Weighted clusters for a compass–Γ-type model on the PtS net, K = −1, Γ = −0.3

Spins 1/2 with Pauli matrices σ = (X, Y, Z) sit on the infinite PtS net (square-planar and tetrahedral sites). Its 3D cell has four sites (A1, A2, B1, B2), and B1(0,1,0) is B1 shifted by (0,1,0) cells. Each cell's eight bonds are equivalent, with K = −1: x-bonds A1–B1(0,1,0), A1–B2(0,0,−1), A2–B1(−1,0,0), A2–B2; y-bonds A1–B1, A1–B2(0,1,−1), A2–B1, A2–B2(−1,0,0).
H = Σ K σᵞᵢσᵞⱼ + Γ Σ (σᵅᵢσᵝⱼ + σᵝᵢσᵅⱼ) counts each bond once, with Γ = −0.3. Here γ is the bond's own axis, and α and β are the other two. Bound the ground-state energy per site, e.

Bounds are rounded outwards (lower ones down, upper ones up). Unless stated otherwise, gaps and percentages come from the printed numbers.

Let k be the mean of ⟨σᵞσᵞ⟩ over the bonds and g that of ⟨σᵅσᵝ + σᵝσᵅ⟩ over the bonds. Then e = −2k − 0.6 g. A symmetry that permutes the bonds' axes permutes X, Y and Z with them, by a rotation that includes time reversal if the permutation is odd. One bond is diagonal in Bell states, with levels 1, 1, −0.4, −1.6. Term by term, e ≥ −2 × 1.6 = −3.2000.

Any state bounds e from above. These repeat a unit along the given cell vectors, perhaps with commuting or disjoint gates on top, so that interval arithmetic can evaluate them on the infinite lattice.
optimized unit | repeated by | e ≤
four unentangled spins | (1,0,0) (0,1,0) (0,0,1) | −1.1557
four spins with 8 commuting gates exp(−iθSᶻSᶻ), one a bond, in local axes | (1,0,0) (0,1,0) (0,0,1) | −1.3198
one 16-site cluster | (2,0,0) (0,2,0) (0,0,1) | −1.3248
one 16-site cluster joined by four 4-site gates | (2,0,0) (0,2,0) (0,0,1) | −1.4222

For Anderson's cluster bound, spread one cell's total couplings, −8 for k and −2.4 for g, over the matching terms in a cluster, to make an operator W. Averaged over its symmetry copies, ⟨W⟩ = 4e in the ground state, so e ≥ λ/4 for its lowest eigenvalue λ. The weights can be tuned, and other terms added with weights that cancel over equivalent places, since neither changes that average. These are five of 38 clusters tried with tuned weights, each the best trade-off of bound and simplicity in its size range, except IV, picked as a weaker contrast:
I, B1 with three of its four neighbours and one further site: B1, A1(0,−1,0), A1, A2, B2(0,0,−1)
II, A1 with its four neighbours and two further sites: A1, B1, B1(0,1,0), B2(0,0,−1), B2(0,1,−1), A1(0,1,0), A1(0,−1,0)
III, A1 with its four neighbours and three further sites: A1, B1, B1(0,1,0), B2(0,0,−1), B2(0,1,−1), A1(0,−1,0), A1(0,1,0), A2(0,0,−1)
IV, an octagon: A1, B1, A2, B1(−1,0,0), A1(−1,0,0), B1(−1,1,0), A2(0,1,0), B1(0,1,0)
V, A1 with its four neighbours and six further sites: A1, B1, B1(0,1,0), B2(0,0,−1), B2(0,1,−1), A1(0,1,0), A1(0,−1,0), A2, A2(0,0,−1), A2(1,1,0), A2(1,1,−1)

The table has certified lower bounds on e, with the number of free weights in brackets. The gap is from a row's best bound to the best trial state's energy, relative to that energy's magnitude, 1.4222.
cluster | sites | bonds | equal weights | tuned weights | added pair terms | added four-site terms | gap | seconds
I | 5 | 5 | −1.8305 | −1.7672 (8) | −1.7109 (56) | −1.7016 (113) | 20% | 0.8
II | 7 | 8 | −1.7332 | −1.6145 (2) | −1.5911 (13) | not run | 12% | 0.2
III | 8 | 9 | −1.7826 | −1.6127 (16) | −1.5708 (170) | not run | 10% | 23
IV | 8 | 8 | −1.9848 | −1.9721 (2) | −1.9196 (15) | not run | 35% | 0.6
V | 11 | 12 | −1.7471 | −1.5820 (4) | −1.5451 (33) | not run | 8.6% | 15
On V, tuned weights close 51% of the gap from −1.7471 and added pair terms 11%. The 7 sites of II beat the 8 of IV by 0.3285.

Number the sites of V from 1 to 11. Each row's terms share its weight evenly.
for | terms | equal weight | mean in a ground state of that W | tuned weight
k | 1–2, 1–3, 1–4, 1–5 | −8/3 | 0.552 | −4.9
k | 2–7, 3–6, 4–7, 5–6 | −8/3 | 0.476 | −2.3
k | 2–8, 3–10, 4–9, 5–11 | −8/3 | 0.828 | −0.8
g | 1–2, 1–3, 1–4, 1–5 | −0.8 | 0.408 | −1.9
g | 2–7, 3–6, 4–7, 5–6 | −0.8 | 1.095 | −0.2
g | 2–8, 3–10, 4–9, 5–11 | −0.8 | 1.048 | −0.3
Equal weights let k be 0.476 on 2–7 but 0.828 on the equivalent 2–8. Tuning gives these two terms the weights −0.58 and −0.20, and both means become 0.543 in a mixture of the tuned W's lowest states. With these rounded weights, interval Cholesky factorization proves W ≥ −6.3292, so e ≥ −1.5823. The table's −1.5820 comes from a separate certificate, with the weights tuned to seven decimals.

That optimum still tells apart operators that the lattice makes equivalent. Added terms equalize the sets (a), (b) and (c) in turn, each the best of up to four tried, using four of the 29 further free weights.
set | added terms | mean just before its turn | weight
(a) | X₁Y₈, X₁Y₁₁, Y₁X₉, Y₁X₁₀ | 0.205 | 0.3
(a) | X₁Y₉, X₁Y₁₀, Y₁X₈, Y₁X₁₁ | 0.062 | −0.3
(b) | X₁Y₂, X₁Y₅, Y₁X₃, Y₁X₄ | 0.067 | −0.55
(b) | X₂Y₇, X₅Y₆, Y₃X₆, Y₄X₇ | 0.187 | 0.36
(b) | X₃Y₁₀, X₄Y₉, Y₂X₈, Y₅X₁₁ | 0.115 | 0.19
(c) | X₂Z₄, Z₃X₅, Y₃Z₅, Z₂Y₄ | 0.163 | −0.87
(c) | X₃Z₅, Z₂X₄, Y₂Z₄, Z₃Y₅ | 0.265 | 0.87
The six earlier weights are now −5.38, −1.85, −0.77, −2.14, −0.06, −0.2. With this rounding, W ≥ −6.2497, so e ≥ −1.5625, a gain of 0.0198. With unrounded weights, the three steps bring 15%, 28% and 57% of the gain. The table's −1.5451 comes from a separate certificate, with all 33 free weights tuned to seven decimals.

The best lower bound is the table's entry for V with added pair terms, whose certificate isn't printed. So −1.5451 ≤ e ≤ −1.4222, which is 0.2665 to 0.3894 below the unentangled state's −1.1557. Diagonalizing 16 sites with periods (2,0,0) (0,2,0) (0,0,1) gives an uncertified −1.4560.
uncertified mean | optimum of cluster V | best trial state | difference × coefficient in e
k | 0.5361 | 0.4796 | 0.1130
g | 0.7883 | 0.7718 | 0.0099
The last column adds up to 0.1229, which is cluster V's gap.

Retuning cluster III, without added terms, at other values of Γ gives these bounds, beside its uncertified means:
Γ | e ≥ | k | g
−0.9 | −2.7411 | 0.49 | 0.97
−0.7 | −2.3539 | 0.50 | 0.96
−0.5 | −1.9743 | 0.52 | 0.93
−0.1 | −1.3117 | 0.60 | 0.56
0.1 | −1.3117 | 0.60 | −0.56
0.5 | −1.9743 | 0.52 | −0.93
Used as a trial state at another Γ, the original ground state has energy e + (2g)(Γ + 0.3), which can't be below that row's bound. Since e ≤ −1.4222, Γ = −0.1 gives g ≥ (−1.3117 + 1.4222)/0.4 ≥ 0.276 and Γ = −0.9 gives g ≤ (−2.7411 + 1.4222)/(−1.2) ≤ 1.100.